Delsarte–Yudin bounds for 46 particles on a circle with the double-Gaussian potential exp(−2.5r²) − 0.25 exp(−0.625r²)

N = 46 classical particles lie on the unit circle in ℝ², and r is the chord between two. The energy E sums exp(−2.5r²) − 0.25 exp(−0.625r²) over all 1035 pairs, and E₀ is its minimum. Particles may coincide.

Bounds are rounded outwards (lower ones down, upper ones up). Gaps and the slack on the trial come from the printed bounds.

Write exp(−2.5r²) − 0.25 exp(−0.625r²) as f(t), with t = x·y = 1 − r²/2. For a pair at the angle θ put P_k(t) = cos kθ. By the addition theorem, each structure factor S_k = 1 + (1/23) Σ_pairs P_k(t) is a sum of squares. For h = Σ c_k P_k,
E = 1058 c₀ − 23 h(1) + Σ_pairs (f − h) + 23 Σ_(k≥1) c_k S_k,
so E₀ ≥ 1058 c₀ − 23 h(1) if h ≤ f and c₁, c₂, … ≥ 0. Numerically f = 0.0811 + 0.220 P₁ + 0.204 P₂ + 0.133 P₃ + 0.0679 P₄ + 0.0290 P₅ + 0.0107 P₆ + 0.00346 P₇ + 0.000999 P₈ + … No coefficient with 1 ≤ k ≤ 20 is below −10⁻⁵.

Linear programs find h, and interval arithmetic proves h ≤ f. The dual optimum (uncertified) gives a particle w partners at each contact point t, and its first negative S_k shows the least degree worth trying next.
degree | t (w) with w ≥ 0.01 | f(t) | lower bound | next S_k ≤ −0.002 (k ≤ 46) | seconds
1 | 0.261 (45) | −0.074 | −78 | S₂ = −38 | 0.06
2 | −1 (15.2), 0.477 (29.8) | −0.02, −0.057 | −47 | S₃ = −44 | 0.09
3 | −0.711 (22.8), 0.687 (22.2) | −0.029, 0.04 | 5.1 | S₄ = −44 | 0.08
4 | −1 (9.2), −0.316 (18.3), 0.792 (17.6) | −0.02, −0.047, 0.161 | 40.9 | S₅ = −44 | 0.07
5 | −0.867 (15.3), −0.008 (15.2), 0.851 (14.5) | −0.024, −0.064, 0.267 | 58.2 | S₆ = −44 | 0.07
7 | −0.924 (11.5), −0.387 (11.4), 0.374 (11.4), 0.912 (10.7) | −0.022, −0.043, −0.071, 0.42 | 67.567 | S₈ = −44 | 0.05
9 | −0.951 (9.2), −0.59 (9.2), −0.006 (9.1), 0.579 (9.1), 0.941 (8.4) | −0.022, −0.034, −0.065, −0.026, 0.512 | 68.4745 | S₁₀ = −44 | 0.06
12 | −1 (3.5), …, −0.125 (7), 0.348 (7), 0.74 (7), 0.962 (6.3) | −0.02, …, −0.058, −0.072, 0.092, 0.589 | 68.534031 | S₁₃ = −43 | 0.07
46 | −0.973 (6), …, 0.936 (0.78), 0.964 (1.7), 0.983 (1.2), 0.994 (1) | −0.021, …, 0.495, 0.596, 0.674, 0.722 | 68.534518 | – | 0.05

The best of 300 descents puts the particles on 44 sites, to within r = 0.02: 2 sites holding 2 and 42 sites holding 1. Between sites t runs from −1 to 0.9998. Its S_k start 0, 0, 0, 0, 0, 0, 0, 0. Its verified energy gives 68.534518 ≤ E₀ ≤ 68.534519. Random positions average 83.92, so the correlation energy (the amount that the upper bound saves) is 15.39. Relative to the correlation energy, the gap is 952% at degree 1, 751% at 2, 412% at 3, 180% at 4, 67% at 5, 6.3% at 7, 0.39% at 9, 0.0032% at 12 and under 0.0001% at 46.

A short certificate is exactly
h = 0.081009 + 0.21971 P₁ + 0.20408 P₂ + 0.13279 P₃ + 0.06784 P₄ + 0.02895 P₅ + 0.01065 P₆ + 0.00344 P₇ + 0.00099 P₈ + 0.00024 P₉,
with h ≤ f proved on 18 subintervals. It has h(1) = 0.749699 against f(1) = 0.75, so E₀ ≥ 68.4644. Its slack on the trial is 0.0701. From unrounded values, the S_k supply under 0.1% of that. The table shares out the rest, assigning the trial's pairs to the nearest local minimum of f − h.
t | P₁, P₂, P₃, P₄, P₅, P₆, P₇, P₈, P₉ | f | h | pairs | share of slack
−0.951 | −0.951, 0.809, −0.587, 0.308, 0.001, −0.31, 0.589, −0.81, 0.952 | −0.021759 | −0.021775 | 231 | 17.0%
−0.6 | −0.6, −0.28, 0.936, −0.843, 0.076, 0.752, −0.978, 0.422, 0.472 | −0.033498 | −0.033499 | 197 | 12.8%
0.002 | 0.002, −1, −0.006, 1, 0.01, −1, −0.014, 1, 0.018 | −0.065000 | −0.065003 | 201 | 16.3%
0.582 | 0.582, −0.323, −0.957, −0.792, 0.036, 0.833, 0.934, 0.254, −0.638 | −0.024572 | −0.024589 | 185 | 19.2%
0.94 | 0.94, 0.767, 0.502, 0.177, −0.169, −0.495, −0.762, −0.937, −1 | 0.508882 | 0.508869 | 221 | 34.7%

The same h gives E₀ ≥ 0.0405045N² − 0.3748495N for every N.
N | lower | trial's sites × occupancy | upper
44 | 61.9233 | 2×2 + 40×1 | 61.9872
45 | 65.1533 | 3×2 + 39×1 | 65.2203
46 | 68.4644 | 2×2 + 42×1 | 68.534519
47 | 71.8565 | 3×2 + 41×1 | 71.9299
48 | 75.3295 | 5×2 + 38×1 | 75.4063

Must particles come close? If all pairs have r ≥ r₀, h ≤ f is only needed there, and degree 46 gives no gain for r₀ = 0.02, no gain for r₀ = 0.05 and no gain for r₀ = 0.1. The upper bound isn't exceeded, so this decides nothing.